Ground-state energy of a 3:1 mixture of parallel dipoles with Z = 1 and 8 in 2 dimensions

Classical parallel dipoles of the species P and Q, with moments Z = 1 and 8, fill a plane in the proportions 3:1. The pair energy is Z_i Z_j/r³. The dipoles are normal to the plane, and there is one per unit area on average. Bound E₀, the infimum of the energy per formula unit P₃Q over all periodic arrangements, with any cell.

Bounds are rounded outwards (lower ones down, upper ones up). Gaps and other differences come from the printed bounds.

Write 1/r³ = (2/√π) ∫ √τ exp(−τr²) dτ. Each Gaussian is nonnegative and so is its transform, so it contributes at least the larger of 0 and ½[(121/4)π/τ − 67], from the mean density and ΣZ² = 67. They cross at τ = (121/268)π. Integrating gives Onsager's smearing bound, E₀ ≥ (4π/3) × 67 × (121/268)^(3/2) ≥ 85.1.

A crystal with the energy ε per particle at density 1 has ερ^(3/2) at density ρ. Coexisting crystals at equal pressure then have the mean energy ⟨ε^(2/5)⟩^(5/2), so the table gives ε^(2/5). It has the pure crystals and the best compounds tried (overall or for this composition), whose free parameters are tuned within a range.
formula | structure type | if unmixed | change | value, at most
P | triangular | – | – | 1.816362
Q | triangular | – | – | 9.586815
PQ | checkerboard | 5.701589 | −0.070 | 5.631502
P₂Q | double rows (b/a = 2.44) | 4.406513 | −0.078 | 4.328155
P₂Q | centred honeycomb | 4.406513 | −0.069 | 4.337037
P₃Q | centred kagome | 3.758975 | −0.032 | 3.727051
P₄Q | squares in squares | 3.370453 | −0.067 | 3.303016
P₆Q | triangles in triangles | 2.926427 | −0.033 | 2.893772
The lowest combination with the right composition is (1/2) P₂Q + (1/2) P₄Q, with E ≤ 104.442. Here P₂Q is c2mm with a = 1.698 and b/a = 2.444, P at (0, 0.289), Q at (0, 0). Here P₄Q is p4mm with a = 2.116, Q at (0, 0), P at (0.233, 1/2).

More generally, replace each pair energy by a smooth h_ij(r) that is no larger. If the matrix of Fourier transforms ĥ_ij(k) is positive semidefinite, the sum of h over all pairs and self-pairs is a sum of squares over k, so keeping k = 0 alone gives E₀ ≥ [Σ n_i n_j ĥ_ij(0)/4 − Σ n_i h_ii(0)]/2, where n = 3, 1. A semidefinite program takes h_ij as a Gaussian-smoothed pair energy plus a polynomial in r² times a Gaussian, and interval arithmetic verifies it. Its dual is the relaxed optimum, a set of neighbour shells (uncertified, and counted only above 0.02 neighbours) that no crystal need have. The table has the nearest shell of each kind of pair. Gaps are relative to the size of the upper bound.
method | P around P | Q around P | Q around Q | lower bound | gap | seconds (per Gaussian width)
Gaussians | – | – | – | 85.1 | 19% | –
degree 3 | 2.57 at 0.83 | 3.81 at 1.30 | – | 102.74 | 1.6% | 0.2
degree 7 | 2.26 at 0.85 | 2.8 at 1.21 | 3.2 at 1.98 | 103.751 | 0.66% | 0.2
degree 15 | 2.3 at 0.85 | 2.76 at 1.21 | 0.62 at 1.80 | 103.785 | 0.63% | 0.6
degree 25 | 2.4 at 0.85 | 2.7 at 1.21 | 0.63 at 1.75 | 103.818 | 0.60% | 1.3
So 103.818 ≤ E₀ ≤ 104.442. For comparison, P₂Q has 2 P around P at 0.91, 1 Q around P at 1.20 and 2 Q around Q at 1.70; P₄Q has 2 P around P at 0.80, 2 Q around P at 1.17 and 4 Q around Q at 2.12.

Do the species mix? For one species with Z = 1 at density 1, the same method proves an energy ε of at least 4.4463725 per particle. By scaling, a fully separated state, whatever its crystals, has E ≥ 4[Σ n (Z²ε)^(2/5)/4]^(5/2) ≥ 109.580, and the pure crystals above give E ≤ 109.581. The combination above is lower, so mixing saves between 5.138 and 5.763 per formula unit.